Moment bounds for a ligand-centred triangle of ions of spin 3/2, 1/2 and 1/2, with an extra electron

The cluster has seven orbitals and 10 electrons, with model parameters in eV:
- ion A: orbitals d₁, d₂ and d₃ at ε = −4.8; U = 4, J = 0.8
- ions B and C: orbital d₁ at ε = 0; U = 4
- ligand L: orbitals x and y at ε = −6; U = 4, J = 1.2
Each atom has Σ εᵢnᵢ + U Σ nᵢ↑nᵢ↓, plus Kanamori's (U − 5J/2)nᵢnⱼ − 2J Sᵢ·Sⱼ + J(c†ᵢ↑c†ᵢ↓cⱼ↓cⱼ↑ + h.c.) for each pair of its orbitals. The hopping −t Σσ (c†ᵢσ cⱼσ + h.c.) has t = 1 for A(d₁)–L(x); t = −0.5 for B(d₁)–L(x) and C(d₁)–L(x); t = 0.87 for B(d₁)–L(y); t = −0.87 for C(d₁)–L(y).

E(S) is this finite model's lowest energy with total spin S, measured from −17.6 eV, the rounded minimum without hopping. Do high-degree operators on single atoms or bilinears between atoms give the better lower bound?

Bounds are rounded outwards (lower ones down, upper ones up). Gaps and percentages come from the printed numbers, and those marked ≤ are rounded up.

Writing n(s) for n electrons with spin s, the interacting atoms have these lowest energies at and near their fillings:
- A: 2(0) at −6.4; 2(1) at −8; 3(1/2) at −7.2; 3(3/2) at −9.6; 4(0) at −4; 4(1) at −5.6
- B and C: 0(0) at 0; 1(1/2) at 0; 2(0) at 4
- L: 2(0) at −9.2; 2(1) at −11.6; 3(1/2) at −12; 4(0) at −12

Without hopping, a lowest state has 3(3/2) on A, 1(1/2) on B, 2(0) on C and 4(0) on L, at −9.6 + 4 − 12. With it, numerical eigenvectors give E(0) ≤ −0.6572, E(1) ≤ −0.6585 and E(2) ≤ −0.6912. For certified lower bounds we minimize ⟨H⟩ over symmetric moments that make ⟨X†Y⟩ positive semidefinite for X and Y in one list for the whole cluster, in a state annihilated by Σnᵢ − 10, by the total Sᶻ − S and S⁺, and by operators that lead to an impossible sector. The list always has 1, c, c† and the bilinears within each atom.

One route adds the bilinears between atoms, which gives the D, Q and G conditions. The other makes each interacting atom's density matrix positive, and adds the spin-½ parts of its cubic operators c†cc and quintic ones c†c†ccc, with adjoints, in which just one orbital, a hopping one, appears an odd number of times. For example, with A's orbitals numbered in order, the commutator of c₁↑ with that atom's energy is −4.8c₁↑ + 4n₁↓c₁↑ + 1.6n₂↑c₁↑ + 2.4n₂↓c₁↑ − 0.8S⁻₂c₁↓ + 0.8c†₁↓c₂↓c₂↑ + 1.6n₃↑c₁↑ + 2.4n₃↓c₁↑ − 0.8S⁻₃c₁↓ + 0.8c†₁↓c₃↓c₃↑. Spin dressing adds Sᶻc↑ + S⁻c↓, with an ion's spin and another atom's hopping electron.

constraints | moments for each S | seconds | E(0) ≥ | E(1) ≥ | E(2) ≥ | gap/|E(1)|
atomic density matrices | 107, 214, 214 | 0.5 | −1.040 | −0.994 | −0.6934 | 51%
those + cubic | 212, 424, 424 | 1.8 | −0.842 | −0.816 | −0.6915 | 24%
those + cubic + quintic | 504, 1008, 1008 | 12 | −0.808 | −0.793 | −0.6915 | 20%
DQG | 240, 583, 583 | 2.1 | −0.6606 | −0.795 | −0.6913 | 21%
DQG + atomic density matrices | 263, 628, 628 | 7.1 | −0.6591 | −0.7043 | −0.6913 | 7.0%
both routes | 612, 1326, 1326 | 32 | −0.6586 | −0.6786 | −0.6913 | 3.1%
both + spin dressing | 948, 2063, 2063 | 91 | −0.6578 | −0.6716 | −0.6913 | 2.0%

For the triplet, which hopping takes down to −0.659 eV, the two routes do about equally well. The trial states put the triplet 32.7 meV above the quintet, and the table proves at least 19.6 meV. These are some uncertified optimal moments for S = 1, each rounded on its own, where a hop is Σσ (c†c + h.c.).

mean of | first row | with cubic | DQG | last row | trial state, symmetrized
electrons in A(d₁) | 1.092 | 1.196 | 1.072 | 1.111 | 1.027
electrons in A(d₂) | 1.454 | 1.272 | 1.282 | 1.346 | 1.500
electrons in B(d₁) | 1.105 | 1.220 | 1.246 | 1.169 | 1.054
electrons in C(d₁) | 1.105 | 1.220 | 1.246 | 1.169 | 1.054
electrons in L(x) | 1.915 | 1.920 | 1.944 | 1.941 | 1.951
electrons in L(y) | 1.875 | 1.901 | 1.928 | 1.918 | 1.913
spin squared on A | 1.995 | 2.452 | 2.590 | 2.349 | 1.963
spin squared on B | 0.671 | 0.585 | 0.564 | 0.621 | 0.706
spin squared on C | 0.671 | 0.585 | 0.564 | 0.621 | 0.706
hop A(d₁)–L(x) | 0.554 | 0.485 | 0.382 | 0.383 | 0.335
hop B(d₁)–L(x) | −0.197 | −0.210 | −0.170 | −0.182 | −0.186
hop B(d₁)–L(y) | 0.624 | 0.485 | 0.358 | 0.410 | 0.433
hop C(d₁)–L(x) | −0.197 | −0.210 | −0.170 | −0.182 | −0.186
spin product of A and B | −0.217 | −0.352 | −0.374 | −0.288 | 0.001

Scaling every hopping changes the comparison as follows, leaving out S = 2 (within 1 meV throughout).

S | factor | E(S) ≤ | with cubic | gap | DQG | gap
0 | 0.25 | −0.042506 | −0.0547 | 29% | −0.042523 | ≤0.04%
0 | 0.5 | −0.16867 | −0.2180 | 29% | −0.16892 | 0.15%
0 | 2 | −2.4585 | −2.926 | 19% | −2.4870 | 1.2%
0 | 4 | −8.8822 | −9.339 | 5.1% | −8.9241 | 0.47%
1 | 0.25 | −0.0426 | −0.0536 | 26% | −0.237 | 456%
1 | 0.5 | −0.1688 | −0.2121 | 26% | −0.348 | 106%
1 | 2 | −2.4339 | −2.802 | 15% | −2.4551 | 0.87%
1 | 4 | −8.0106 | −8.501 | 6.1% | −8.0141 | 0.044%